The order of the low levels of LiHe₂⁵⁺ (isosceles triangle with apex angle 120°, R = 1 bohr)

Two electrons move in the continuum around fixed nuclei: He(1) and He(2) are each a distance R from Li, at an angle of 120°, where R = 1. In atomic units Ĥ = h₁ + h₂ + 1/r₁₂, with h = −∇²/2 − 2/r_He(1) − 3/r_Li − 2/r_He(2). Energies omit the nuclear repulsion, 2·6/1 + 4/1.732 ≈ 14.309. The point group is C2v, with He(1) at (0, 0.87, −0.21), Li at (0, 0, 0.29) and He(2) at (0, −0.87, −0.21). Levels are numbered 1¹A₁, 2¹A₁, … in each sector. How much of their order can be proved?

Bounds are rounded outwards (lower ones down, upper ones up). Gaps come from the printed numbers.

The states of h below −1.13 are counted by the eigenvalues above 1 of its Birman–Schwinger kernel. Expanding that in 1950 Sturmians, with a bound on the rest, shows that eigenvalue number 31 is at most 0.972, so there are only 30: 13×a₁ + 7×b₂ + 7×b₁ + 3×a₂. Gaussian orbitals |i⟩ approximate those, and 3×b₂ + 5×a₁ + 3×b₁ + a₂ more allow for correlation. Bounds on their residuals prove h ≥ Σ eᵢ|i⟩⟨i| − 1.13(1 − P), where P projects on all 42. These are the main ones used below, with their radius about the centre of charge, their mean inverse distance from each kind of centre (which shows where they sit) and their e:

orbital | √⟨r²⟩ | ⟨1/r_He(1)⟩ | ⟨1/r_Li⟩ | e
1a₁ | 0.617 | 1.09 | 2.90 | −8.625
1b₂ | 1.05 | 1.51 | 1.07 | −5.728
2a₁ | 1.07 | 1.31 | 1.43 | −5.111
1b₁ | 1.19 | 0.81 | 1.06 | −4.018
3a₁ | 1.4 | 0.81 | 1.04 | −3.670
4a₁ | 1.6 | 0.78 | 0.74 | −2.981
2b₂ | 1.6 | 0.77 | 0.80 | −2.804
1a₂ | 1.7 | 0.71 | 0.68 | −2.622
3b₂ | 2.2 | 0.63 | 0.58 | −2.450
5a₁ | 1.9 | 0.60 | 0.69 | −2.389

Without repulsion a configuration has its bare energy, the sum of its e. A state with an electron outside P is only known to lie above −8.625 − 1.13 = −9.755, a ceiling on every bound from these orbitals. Bazley's projection restores part of the repulsion: by Cauchy–Schwarz, 1/r₁₂ is at least the operator that is (Q r₁₂ Q)⁻¹ on a set Q of configurations and 0 elsewhere, so that replacement lowers every level. Here Q holds all 1764 products, and the true Ĥ in the same space gives upper bounds (27 s). Each gap is relative to the level's distance below the one-electron ion at −8.621.

level | leading configuration (uncertified) | its bare energy | lower | upper | gap
1¹A₁ | (1a₁)² 97% | −8.625 − 8.625 = −17.250 | −15.676 | −15.561 | 1.7%
1³B₂ | 1a₁ 1b₂ over 99% | −8.625 − 5.728 = −14.353 | −13.475 | −13.456 | 0.39%
1¹B₂ | 1a₁ 1b₂ 98% | −8.625 − 5.728 = −14.353 | −13.245 | −13.192 | 1.2%
1³A₁ | 1a₁ 2a₁ 99% | −8.625 − 5.111 = −13.736 | −12.853 | −12.831 | 0.52%
2¹A₁ | 1a₁ 2a₁ 94% | −8.625 − 5.111 = −13.736 | −12.562 | −12.463 | 2.6%
1³B₁ | 1a₁ 1b₁ 98% | −8.625 − 4.018 = −12.643 | −11.790 | −11.772 | 0.57%
1¹B₁ | 1a₁ 1b₁ 96% | −8.625 − 4.018 = −12.643 | −11.665 | −11.622 | 1.4%
2³A₁ | 1a₁ 3a₁ 98% | −8.625 − 3.670 = −12.295 | −11.505 | −11.487 | 0.63%
3¹A₁ | 1a₁ 3a₁ 94% | −8.625 − 3.670 = −12.295 | −11.397 | −11.350 | 1.7%
3³A₁ | 1a₁ 4a₁ 97% | −8.625 − 2.981 = −11.606 | −10.950 | −10.932 | 0.78%
4¹A₁ | 1a₁ 4a₁ 92% | −8.625 − 2.981 = −11.606 | −10.945 | −10.924 | 0.91%
2³B₂ | 1a₁ 2b₂ 97% | −8.625 − 2.804 = −11.429 | −10.743 | −10.718 | 1.2%
2¹B₂ | 1a₁ 2b₂ 91% | −8.625 − 2.804 = −11.429 | −10.726 | −10.693 | 1.6%
1³A₂ | 1a₁ 1a₂ 97% | −8.625 − 2.622 = −11.247 | −10.622 | −10.602 | 1.0%
1¹A₂ | 1a₁ 1a₂ 96% | −8.625 − 2.622 = −11.247 | −10.616 | −10.592 | 1.2%
3³B₂ | 1a₁ 3b₂ 97% | −8.625 − 2.450 = −11.075 | −10.562 | −10.547 | 0.78%
3¹B₂ | 1a₁ 3b₂ 91% | −8.625 − 2.450 = −11.075 | −10.530 | −10.500 | 1.6%
5¹A₁ | (1b₂)² 71% | −5.728 − 5.728 = −11.456 | −10.491 | −10.444 | 2.6%
4³A₁ | 1a₁ 5a₁ 82% | −8.625 − 2.389 = −11.014 | −10.451 | −10.431 | 1.1%

The same calculation puts every other level at −10.415 or above, so exactly 10·1 + 9·3 = 37 states lie lower, counting each level's spin and spatial degeneracy. The proved order is 1¹A₁ < 1³B₂ < 1¹B₂ < 1³A₁ < 2¹A₁ < 1³B₁ < 1¹B₁ < 2³A₁ < 3¹A₁ < {3³A₁, 4¹A₁} < {2³B₂, 2¹B₂} < {1³A₂, 1¹A₂} < 3³B₂ < 3¹B₂ < {5¹A₁, 4³A₁}, with overlapping enclosures in braces. Repulsion puts 3¹B₂ below 5¹A₁, although 1a₁ 3b₂ starts 0.381 above (1b₂)².

Separate Temple–Lehmann bounds with correlated Gaussians narrow 1¹A₁ to [−15.5688081, −15.5687908], 1³B₂ to [−13.4578417, −13.4578195] and 1¹B₂ to [−13.1962705, −13.1962353].

Where one configuration makes up at least half of both a triplet and a singlet of the same symmetry, the best of these enclosures test Hund's rule. The means are those of the pure configuration in each spin:

configuration | levels | ⟨r₁₂⟩ | ⟨1/r₁₂⟩ | singlet − triplet | lower level
1a₁ 1b₂ | 1³B₂, 1¹B₂ | 1.26, 1.03 | 0.911, 1.23 | [0.2615490, 0.2616064] | triplet
1a₁ 2a₁ | 1³A₁, 2¹A₁ | 1.24, 1.09 | 0.919, 1.33 | [0.269, 0.390] | triplet
1a₁ 1b₁ | 1³B₁, 1¹B₁ | 1.30, 1.17 | 0.902, 1.11 | [0.107, 0.168] | triplet
1a₁ 3a₁ | 2³A₁, 3¹A₁ | 1.40, 1.32 | 0.837, 1.03 | [0.090, 0.155] | triplet
1a₁ 4a₁ | 3³A₁, 4¹A₁ | 1.67, 1.65 | 0.698, 0.748 | [−0.013, 0.026] | undecided
1a₁ 2b₂ | 2³B₂, 2¹B₂ | 1.59, 1.57 | 0.744, 0.810 | [−0.008, 0.050] | undecided
1a₁ 1a₂ | 1³A₂, 1¹A₂ | 1.73, 1.72 | 0.671, 0.698 | [−0.014, 0.030] | undecided
1a₁ 3b₂ | 3³B₂, 3¹B₂ | 2.19, 2.17 | 0.547, 0.604 | [0.017, 0.062] | triplet